TM gap above band 5 of a square photonic crystal of round rods, with plane group p4

Light in the plane of an infinite crystal obeys −∇²E = (2πν)² εE, for the field perpendicular to the plane, where ν is 1 over the vacuum wavelength. The cell is spanned by perpendicular vectors of length 1. With centres in fractional coordinates, ε = 16 in a disc of radius 0.09 centred at (1/2, 1/2); ε = 16 in discs of radius 0.13 centred at (0.1, 3/4), (1/4, 0.1), (3/4, 0.9) and (0.9, 1/4); and ε = 2 elsewhere. Bound max ν₅(k) and min ν₆(k) over the Brillouin zone.

Bounds, including that on |k|, are rounded outwards (lower ones down, upper ones up). So are the percentages that bound gap/midgap, which come from the printed bounds on ν.

Wave vectors are listed in the reciprocal basis, so exp(2πi G·r) is periodic for integers G = (h, j), and |G|² = h² + j². The discs fill f = π×0.09² ≈ 0.02545 and 4×π×0.13² ≈ 0.21237 of the cell. So ε has mean 5.329 and Fourier coefficients 14 × Σ f F S, where F = 2J₁(x)/x at x = 2π|G| × radius, and S is the mean of exp(−2πi G·r) over the centres. These are the first few, with each entry calculated from unrounded values:

G | G² | x | F | S | coefficient
(1, 0) | 1 | 0.57, 0.82 | 0.961, 0.919 | −1, 0.405 | 0.763
(1, 1) | 2 | 0.80, 1.16 | 0.922, 0.842 | 1, 0 | 0.329
(2, 0) | 4 | 1.13, 1.63 | 0.848, 0.702 | 1, −0.345 | −0.418
(2, 1) | 5 | 1.26, 1.83 | 0.813, 0.637 | −1, 0.071 | −0.155
(1, 2) | 5 | 1.26, 1.83 | 0.813, 0.637 | −1, −0.880 | −1.957
(2, 2) | 8 | 1.60, 2.31 | 0.713, 0.466 | 1, −0.309 | −0.174
(3, 0) | 9 | 1.70, 2.45 | 0.681, 0.415 | −1, −0.155 | −0.433

Write [g] for a function's matrix in the kept plane waves. Ritz's method, with [ε], gives upper bounds. By Cauchy–Schwarz, multiplication by a positive g is at least the operator that is [1/g]⁻¹ on those waves and 0 on the rest. Apply that to g = c − ε, with a constant c > 16. The omitted waves then decouple and see ε = c. So replacing [ε] by c − [1/g]⁻¹ gives lower bounds, so long as each omitted wave has |k + G|² ≥ cν².

Symmetry and time reversal leave 1/4 of the zone, a triangle with corners Γ = (0, 0), M = (1/2, 1/2) and M′ = (1/2, −1/2). There |k| ≤ 0.7072, so c = (least omitted |G| − 0.7072)²/0.7², rounded down, serves up to ν = 0.7. Where a coarse search puts the edges:

waves | next G² | c | ν₅ at M | ν₆ at X = (1/2, 0) | time
13 | 5 | 4.77 | ≤ 0.540, no lower bound | ≤ 0.620, no lower bound | 2 ms
45 | 16 | 22.1 | [0.447, 0.481] | [0.513, 0.590] | 6 ms
137 | 45 | 73.4 | [0.4728, 0.4760] | [0.5705, 0.5764] | 26 ms
349 | 113 | 200 | [0.47500, 0.47565] | [0.5744, 0.5757] | 0.2 s

With 349 waves, the symmetry points and corners have:

k | vacuum ν² | ν₅ | ν₆
Γ | 0, 1 (×4), 2 (×4) | [0.412, 0.413] | [0.603, 0.606]
X = (1/2, 0) | 1/4 (×2), 5/4 (×4) | [0.440, 0.441] | [0.574, 0.576]
M | 1/2 (×4), 5/2 (×8) | [0.475, 0.476] | [0.650, 0.652]

The quadratic form is convex in k. So on a triangle, the top Ritz value in the centre's five lowest states is greatest at a corner, and bounds ν₅ from above. Five triangles give ν₅ ≤ 0.4929:

corners | its ν there
Γ, (1/4, 1/4), (1/2, 0) | 0.4325, 0.4581, 0.4681
Γ, (1/2, 0), (1/4, −1/4) | 0.4434, 0.4600, 0.4625
(1/4, −1/4), (1/2, −1/4), M′ | 0.4621, 0.4673, 0.4866
(1/4, −1/4), (1/2, 0), (1/2, −1/4) | 0.4594, 0.4525, 0.4684
(1/4, 1/4), M, (1/2, 0) | 0.4635, 0.4929, 0.4635

For ν₆, take the lower-bound form, replace it by its tangent in k at the centre, and add a large penalty, of rank five, on its own five lowest states there. The least eigenvalue is then at most ν₆², and concave in k, so it's least at a corner. Five triangles give ν₆ ≥ 0.5538:

corners | its ν there
Γ, (1/4, 0), (1/4, −1/4) | 0.5927, 0.5843, 0.5846
Γ, M, (1/2, 0) | 0.5576, 0.6055, 0.5604
(1/4, −1/4), (1/2, −1/4), M′ | 0.5882, 0.6004, 0.6452
(1/4, −1/4), (1/2, 0), (1/2, −1/4) | 0.5925, 0.5538, 0.6014
(1/4, 0), (1/2, 0), (1/4, −1/4) | 0.5865, 0.5575, 0.5939

Now bisect the worst cell repeatedly, each half keeping its parent's bound if that is better.

triangles | max ν₅ ≤ | min ν₆ ≥ | gap/midgap ≥ | time
1 + 1 | 0.5587 | 0.5042 | not proved | 79 ms
5 + 5 | 0.4929 | 0.5538 | 11.6% | 0.4 s
20 + 20 | 0.4758 | 0.5723 | 18.4% | 1.7 s
80 + 80 | 0.4757 | 0.5744 | 18.7% | 7.0 s

So 0.4757 < ν < 0.5744 has no TM mode. Conversely ν₅ ≥ 0.4750 at M′ and ν₆ ≤ 0.5757 at X = (1/2, 0), which encloses both edges and limits the ratio to 19.2%. Before rounding, the cutoff's uncertainty in those two levels makes up nearly all of the enclosures' combined width. Those two Ritz states hold 93% and 63% of their electric energy where ε = 16.

TE modes fill this gap: band 4 runs from below 0.419 at M to above 0.594 at X = (1/2, 0).

With 145 waves and other sizes:

radius | max ν₅ | min ν₆
0.075, 0.115 | [0.501, 0.507] | [0.620, 0.629]
0.085, 0.125 | [0.480, 0.486] | [0.584, 0.594]
0.095, 0.135 | [0.463, 0.468] | [0.550, 0.560]
0.105, 0.145 | [0.449, 0.453] | [0.518, 0.527]

Raising ε anywhere lowers every frequency, so 0.507 < ν < 0.518 stays free of TM modes even if each radius errs independently by up to 0.015.